Particular solutions in a convex pentagon

The vertices are A(0, 0), B(7, 3), C(8, 6), D(2, 5) and E(0, 1), anticlockwise. Enclose the lowest eigenvalues of the continuum −∇² with hard walls.

Bounds are rounded outwards (lower ones down, upper ones up), and the relative error ε is rounded up.

In polar coordinates about a corner, with θ = 0 on the next side and continuous across the polygon, write [ν] = J_ν(1.04r) sin νθ. If ν is a multiple of 180°/angle, this vanishes on both adjacent sides. The sum u of the terms below solves −∇²u = 1.04²u exactly, and is fitted to be small on the walls. Every fit starts from an accurate finite-element estimate of the level.

corner | angle | terms | r, θ at (3.5, 3.5) | value there
A | 66.80° | 0.84[2.695] | 4.950, 21.8° | 0.1867
B | 131.63° | 0.33[1.367] + 0.19[2.735] − 0.74[4.102] | 3.536, 100.3° | −0.1525
C | 62.10° | −0.2[2.898] | 5.148, 19.6° | −0.0443
D | 126.03° | 2.03[1.428] − 0.36[2.857] + 0.83[4.285] | 2.121, 71.6° | 1.0530
E | 153.43° | −0.17[1.173] + 0.37[2.346] + 0.28[3.519] + 0.29[4.693] | 4.301, 125.5° | −0.0390

side | u at its midpoint, corner by corner | proved bound on its size along the side
AB | 0.020 + 0.121 − 0.140 = 0.001 | 0.031
BC | −0.020 + 0.087 − 0.060 = 0.007 | 0.031
CD | −0.227 + 0.248 + 0.003 = 0.024 | 0.026
DE | 0.2648 − 0.2936 + 0.0375 = 0.0087 | 0.014
EA | 0.0120 − 0.0213 + 0.0150 = 0.0057 | 0.012

On the disc of radius 1.7 about (3.5, 3.5), the angular mean of u is 1.004 J₀(1.04r), whose square integrates to 1.004²π×1.7²(J₀² + J₁²), with J₀ = 0.359 and J₁ = 0.581 at the rim. So ‖u‖ ≥ 2.06. Then ε = (wall maximum)√area/‖u‖ ≤ 0.031√24/2.06 ≤ 0.074, and Moler–Payne puts a level between 1.04²/(1 ± ε), in [1.00, 1.17]. It is λ₁, since finite elements prove λ₂ ≥ 1.81. Longer sums, with the wavenumber refitted, give:

terms | relative error ε | lower | upper | time
16 | 0.012 | 1.084 | 1.112 | 0.2 s
24 | 0.0013 | 1.0965 | 1.0995 | 0.3 s
32 | 0.00039 | 1.09757 | 1.09844 | 0.4 s
40 | 1.4×10⁻⁵ | 1.097992 | 1.098023 | 0.5 s
48 | 3.9×10⁻⁶ | 1.0980032 | 1.0980119 | 0.5 s

With one corner left out and all 32 terms placed at the others, ε is 0.032 without D (ν = 1.428), 0.019 without B (ν = 1.367), 0.0014 without E (ν = 1.173), 0.00016 without A (ν = 2.695) and 0.00011 without C (ν = 2.898).

Higher levels are enclosed in the same way, and numbered by finite-element bounds on their neighbours.

level | the one before ≤ | the next ≥ | ε, 48 terms | enclosure
2 | 1.10 | 2.72 | 1.3×10⁻⁵ | 1.831385 to 1.831433
3 | 1.84 | 3.52 | 3.6×10⁻⁵ | 2.75716 to 2.75737
4 | 2.76 | 3.89 | 3.4×10⁻⁵ | 3.58472 to 3.58498